Lower bounds from smaller clusters, for charges (+2, +1, −1, −1, −2) of masses (1.5, 1.5, 1, 1, 1) in a plane

Five point charges move in a continuous plane, with H = Σ pᵢ²/2mᵢ + Σᵢ<ⱼ qᵢqⱼ/rᵢⱼ and ħ = 1. Particles 1 to 5 have charges +2, +1, −1, −1, −2 and masses 1.5, 1.5, 1, 1, 1. E is the bottom of the spectrum, at zero total momentum, with identical particles symmetric in space. Labels such as 13 name groups of particles. Bound E by splitting H.

Bounds are rounded outwards (lower ones down, upper ones up), with each ν in the sums over pairs rounded down. Gaps, and percentages of them, come from the printed numbers.

If H is split into pieces, E is at least the sum of their ground energies. An attraction −g/r with kinetic energy νk²/2, where the momentum k is conjugate to the separation, has the ground energy −2g²/ν. An isolated pair has ν = 1/mᵢ + 1/mⱼ:
attracting pairs | g | ν | energy alone
13, 14 | 2 | 5/3 | −4.8
15 | 4 | 5/3 | −19.2
23, 24 | 1 | 5/3 | −1.2
25 | 2 | 5/3 | −4.8

Drop the repulsions (12, 34, 35, 45) and divide each particle's kinetic energy equally among its attractions. Rounded down, the pairs get ν₁₃ = ν₁₄ = ν₁₅ = ν₂₃ = ν₂₄ = ν₂₅ = 13/18, so E ≥ −2[3 × 4/(13/18) + 16/(13/18) + 2 × 1/(13/18)] ≥ −83.077. Better, particle 1 gives 0.03 to 13, 0.04 to 14 and 0.93 to 15; 2 gives 0.09 to 23, 0.09 to 24 and 0.82 to 25; 3 gives 0.7 to 13 and 0.3 to 23; 4 gives 0.7 to 14 and 0.3 to 24; 5 gives 0.82 to 15 and 0.18 to 25. Then ν₁₃ = 0.72; ν₁₄ = ν₂₅ = 0.7266; ν₁₅ = 1.44; ν₂₃ = ν₂₄ = 0.36, and E ≥ −2[4/0.72 + 2 × 4/0.7266 + 16/1.44 + 2 × 1/0.36] ≥ −66.465.

At zero total momentum p₁ can be eliminated, and any combination Σcₙpₙ with cⱼ − cᵢ = 1 (and c₁ = 0) is conjugate to the separation of i and j. A semidefinite program picks
k₁₃ = 0.29p₂ + p₃ + 0.213p₄ + 0.147p₅, ν₁₃ = 1.172
k₁₄ = 0.29p₂ + 0.213p₃ + p₄ + 0.147p₅, ν₁₄ = 1.172
k₁₅ = 0.488p₂ + 0.343p₃ + 0.343p₄ + p₅, ν₁₅ = 1.532
k₂₃ = −0.412p₂ + 0.588p₃ − 0.063p₄ − 0.051p₅, ν₂₃ = 0.644
k₂₄ = −0.412p₂ − 0.063p₃ + 0.588p₄ − 0.051p₅, ν₂₄ = 0.644
k₂₅ = −0.726p₂ − 0.179p₃ − 0.179p₄ + 0.274p₅, ν₂₅ = 1.047
To three decimals, Σνk² is 1.332p₂² + 1.664p₃² + 1.664p₄² + 1.665p₅² + 1.331p₂·p₃ + 1.331p₂·p₄ + 1.333p₂·p₅ + 1.331p₃·p₄ + 1.332p₃·p₅ + 1.332p₄·p₅, and twice the kinetic energy is 1.333p₂² + 1.667p₃² + 1.667p₄² + 1.667p₅² + 1.333p₂·p₃ + 1.333p₂·p₄ + 1.333p₂·p₅ + 1.333p₃·p₄ + 1.333p₃·p₅ + 1.333p₄·p₅. Unrounded, the latter minus the former is positive semidefinite. So E ≥ −2[2 × 4/1.172 + 16/1.532 + 2 × 1/0.644 + 4/1.047] ≥ −48.392.

A triple can also keep part of a repulsion. Each takes a positive part of the kinetic form, which fixes its three ν (rounded here, with their shares of the isolated values; the rest of each is spent in triples that lack that pair). Its energy is at least inf (hφ)/φ for its Hamiltonian h and any φ > 0 (Barta). Here log φ is a polynomial of 255 terms in compactified distances, and Bernstein expansions verify the infimum. With optimized shares:
135 (and likewise 145): potential −2/r₁₃ − 1.24/r₁₅ + 2/r₃₅, with ν₁₃ = 1.2721 (76%), ν₁₅ = 0.5076 (30%), ν₃₅ = 0.6865 (34%). Its pair 13 alone would have −6.289, and the triple is above −6.3938.
234: potential −1/r₂₃ − 1/r₂₄ + 1/r₃₄, with ν₂₃ = 1.017 (61%), ν₂₄ = 1.017 (61%), ν₃₄ = 0.411 (21%). Its pair 23 alone would have −1.967, and the triple is above −2.3070.
125: potential −1.52/r₁₅ − 2/r₂₅ + 2/r₁₂, with ν₁₅ = 0.6479 (39%), ν₂₅ = 1.2476 (75%), ν₁₂ = 0.3754 (28%). Its pair 15 alone would have −7.132, and the triple is above −7.7067.
No attraction goes to 134, 235, 245, 123 or 124. So E ≥ −2 × 6.3938 − 2.3070 − 7.7067 ≥ −22.802.

From above, 300 correlated Gaussians give E ≤ −20.706, in ball arithmetic. Relative to that energy:
pieces | E ≥ | gap | seconds
pairs, equal shares | −83.077 | 301% | –
pairs, tuned shares | −66.465 | 221% | –
pairs, mixed momenta | −48.392 | 134% | 0.04
triples | −22.802 | 10% | 180
Thus −22.802 ≤ E ≤ −20.706, from the row for triples. Triples close 92% of the gap that pairs leave.

The rest is uncertified. The triples' own trial energies add up to −22.435, so up to about 18% of their gap comes from bounding them, and the rest from the splitting. With the repulsions dropped, the best triples would give about −46.6. In the Gaussian state the repulsion is 2.96 (12), 0.840 (34) and 4.80 (35, 45), or 31% of the pairs' gap of 27.686. Each triple's mean in that state exceeds its bound. The last column is the loss, relative to |E|, of the best splitting without that triple and its copies.
triple | mean | excess, over all copies | loss without it
135 (×2) | −5.8963 | 0.9950 | 38%
234 | −1.7927 | 0.5143 | 5.7%
125 | −7.1214 | 0.5853 | 25%

The relaxations' optimal ⟨1/r⟩, beside the Gaussian state's:
pairs | coupling | pairs' optimum | triples' optimum | Gaussians
12 | +2 | dropped | 2.1 | 1.48
13, 14 | −2 | 6.83 | 2.8 | 1.36
15 | −4 | 10.4 | 8.2 | 9.38
23, 24 | −1 | 6.21 | 2.9 | 1.81
25 | −2 | 7.64 | 3.4 | 1.71
34 | +1 | dropped | 1.3 | 0.840
35, 45 | +2 | dropped | 1.6 | 1.20